A band-filling lower bound for the Hubbard model on the body-centred cubic lattice at n = 1/4

Spin-½ electrons move on an infinite three-dimensional lattice. The bond vectors, in the lattice basis, are (1,0,0), (0,1,0), (0,0,1), (1,1,1). Each site has eight bonds.

  H = −Σ_bonds t T_ij + Σ_sites U d_i,

with T_ij = Σ_σ (c†_iσ c_jσ + h.c.), n_i = n_i↑ + n_i↓ and d_i = n_i↑ n_i↓. Here t = 1 and U = 8. There are n = 1/4 electrons per site, and e is the ground-state energy per site. How well does Pauli's principle for the Hubbard operators bound e?

Bounds are rounded outwards (lower ones down, upper ones up). Gaps come from the printed numbers.

All sites are equivalent, so a ground state averaged over lattice symmetries and spin rotations has ⟨n_iσ⟩ = 1/8. Split c_σ into ξ_σ = c_σ(1 − n_−σ) and η_σ = c_σ n_−σ. Their mean anticommutators are 7/8 and 1/8, with no cross term. On a site Σ_σ η†η = 2d and ξ†η = 0, so for any μ and λ, H − μN is a quadratic form in (ξ, η). Each level ε of the hopping matrix gives it the block [[ε − μ, ε − λ], [ε − λ, ε − μ + 4]]. Since 0 ≤ A†A ≤ {A, A†} for any sum A of these operators, the matching block of occupations lies between 0 and diag(7/8, 1/8). Its least energy f is the sum of the negative eigenvalues of that diagonal matrix times the form's block. They solve E² − τE + D = 0, with τ the product's trace and D its determinant. With both spins,
  e ≥ 0.25μ + 2 avg f(ε),
where avg is the mean over the levels.

The band is ε = −2 cos k₁ − 2 cos k₂ − 2 cos k₃ − 2 cos(k₁ + k₂ + k₃). Let w sum the products of t over the walks of j steps from the origin to each site. By j:
    1: 1 on (−1,−1,−1), (−1,0,0), (0,−1,0), (0,0,−1), (0,0,1), (0,1,0), (1,0,0), (1,1,1). Σw² = 8.
    2: 8 on (0,0,0); 4 on 6 sites; 2 on 12 sites; 1 on 8 sites. Σw² = 216.
    3: 27 on 8 sites; 9 on 24 sites; 3 on 24 sites; 1 on 8 sites. Σw² = 8000.
    4: 216 on (0,0,0); 144 on 6 sites; 96 on 12 sites; 64 on 8 sites; 36 on 6 sites; 24 on 24 sites; 16 on 24 sites; 6 on 12 sites; 4 on 24 sites; 1 on 8 sites. Σw² = 343000.
    5: 1000 on 8 sites; 500 on 24 sites; 250 on 24 sites; 125 on 8 sites; 100 on 24 sites; 50 on 48 sites; 25 on 24 sites; 10 on 24 sites; 5 on 24 sites; 1 on 8 sites. Σw² = 16003008.
    6: 8000 on (0,0,0); 6000 on 6 sites; 4500 on 12 sites; 3375 on 8 sites; 2400 on 6 sites; 1800 on 24 sites; 1350 on 24 sites; 720 on 12 sites; 540 on 24 sites; 400 on 6 sites; 300 on 24 sites; 225 on 24 sites; 216 on 8 sites; 120 on 24 sites; 90 on 48 sites; 36 on 24 sites; 20 on 12 sites; 15 on 24 sites; 6 on 24 sites; 1 on 8 sites. Σw² = 788889024.
The moment M_j = avg ε^j is (−1)^j w at the start, and M_2j = Σw². So M_2 = 8, M_4 = 216, M_6 = 8000 and M_8 = 343000, and odd ones vanish.

A site's |t| add up to 8, so x = ε/8 lies in [−1, 1], and any polynomial p(x) ≤ f there gives a bound. It suffices that p ≤ 0, p ≤ τ and p² − τp + D ≥ 0, which exact root isolation confirms. The mean of x^j is M_j/8^j, shown rounded where it is long.
  μ = −2.9, λ = −4.6: τ = ε + 3.4, D = 0.065625ε − 161/1280, p = −3.57x² + 1.082x − 0.094, and −0.725 + 2(−0.094 − 3.57 × 0.125) gives e ≥ −1.8055.
  μ = −3.5, λ = −5.1: τ = ε + 4, D = 0.0875ε + 0.02625, p = −2.051x⁴ + 2.668x³ − 0.897x² + 0.019x − 0.001, and −0.875 + 2(−0.001 − 0.897 × 0.125 − 2.051 × 27/512) gives e ≥ −1.3176.
  μ = −3.2, λ = −4.7: τ = ε + 3.7, D = 0.109375ε + 133/1280, p = 3.38x⁶ − 1.841x⁵ − 5.014x⁴ + 4.18x³ − 0.6x² − 0.103x − 0.004, and −0.8 + 2(−0.004 − 0.6 × 0.125 − 5.014 × 27/512 + 3.38 × 0.030518) gives e ≥ −1.2806.
For the last, with each entry rounded from its exact value:
ε | τ | D | roots | f | p
−8 | −4.300 | −0.771 | −4.472, 0.172 | −4.472 | −4.474
−6 | −2.300 | −0.552 | −2.519, 0.219 | −2.519 | −2.576
−4 | −0.300 | −0.334 | −0.747, 0.447 | −0.747 | −0.828
−2 | 1.700 | −0.115 | −0.065, 1.765 | −0.065 | −0.098
0 | 3.700 | 0.104 | 0.028, 3.672 | 0 | −0.004
2 | 5.700 | 0.323 | 0.057, 5.643 | 0 | −0.022
4 | 7.700 | 0.541 | 0.071, 7.629 | 0 | −0.001
6 | 9.700 | 0.760 | 0.079, 9.621 | 0 | −0.077
8 | 11.700 | 0.979 | 0.084, 11.616 | 0 | −0.002

Upper bounds come from trial states. Uncorrelated sites, filled at random so as to minimize just the on-site terms, have energy 0. A Hartree–Fock state with no appreciable local spins and about equal densities on all sites gives e ≤ −1.1051. Separate rods holding 7/12 of the bonds, in matrix-product states of bond dimension 50, give e ≤ −0.8727. A gap is the distance from a lower bound to −1.1051, relative to the energy 1.1051 gained over the uncorrelated sites.

Higher degrees use longer walks:
highest degree allowed | μ | λ | lower bound | gap | seconds
2 | −2.9 | −4.6 | −1.8055 | 63% | 0.5
4 | −3.5 | −5.1 | −1.3176 | 19% | 0.3
6 | −3.2 | −4.7 | −1.2806 | 16% | 0.3
8 | −3.2 | −4.68 | −1.2567 | 14% | 0.4
12 | −3.16 | −4.48 | −1.2237 | 11% | 0.5
16 | −3.06 | −4.31 | −1.2147 | 9.9% | 0.8
24 | −3.06 | −4.14 | −1.2065 | 9.2% | 1

Bounding the two parts of H separately gives −1.2444 for the free band (at degree 24) and 0 for the on-site term, a gap of 13%. With λ = μ, so that no multiple of ξ†η = 0 is added to H − μ Σ c†c, degree 24 gives −1.2330 in place of −1.2065.

Anderson's bound instead spreads one cell of H − μN over equivalent terms of an operator h on the sites 000 001 011 101 111 112, numbered from 1, and takes its lowest level over all particle numbers. Sites are named by position, so 100 is the site at (1,0,0). The best weights, at μ = −7.04, round to
  h = −4(T_12 + T_15 + T_23 + T_24 + T_26 + T_35 + T_45 + T_56)/8 + 3.92(d_1 + d_3 + d_4 + d_6)/4 + 4.08(d_2 + d_5)/2 + 3.48(n_1 + n_3 + n_4 + n_6)/4 + 3.56(n_2 + n_5)/2.
With 0, 1, 2, … electrons the lowest levels are about 0.00, −0.161, −0.160, 0.81, 1.77, 2.91, 4.63, 6.41, 8.18, 10.30, 13.29, 17.52, 22.08. The proved minimum gives e ≥ −0.1607 − 7.04 × 0.25 = −1.9207. A separate certificate, not shown, has less rounded coefficients, and its own minimum over all particle numbers gives −1.9206.
Below, U varies, and new upper bounds are from mean-field states.
U | separate parts | degree 24 | cluster | upper bound
2 | −1.2444 | −1.2231 | −1.9747 | −1.1989
4 | −1.2444 | −1.2130 | −1.9535 | −1.1668
8 | −1.2444 | −1.2065 | −1.9206 | −1.1051
16 | −1.2444 | −1.2025 | −1.8781 | −0.9800
32 | −1.2444 | −1.1980 | −1.8355 | −0.8949
The cluster never beats the degree-24 bound here.

Result: −1.2065 ≤ e ≤ −1.1051, a gap of 9.2%. The lower bound comes from band filling at degree 24, by a separate certificate that is not shown.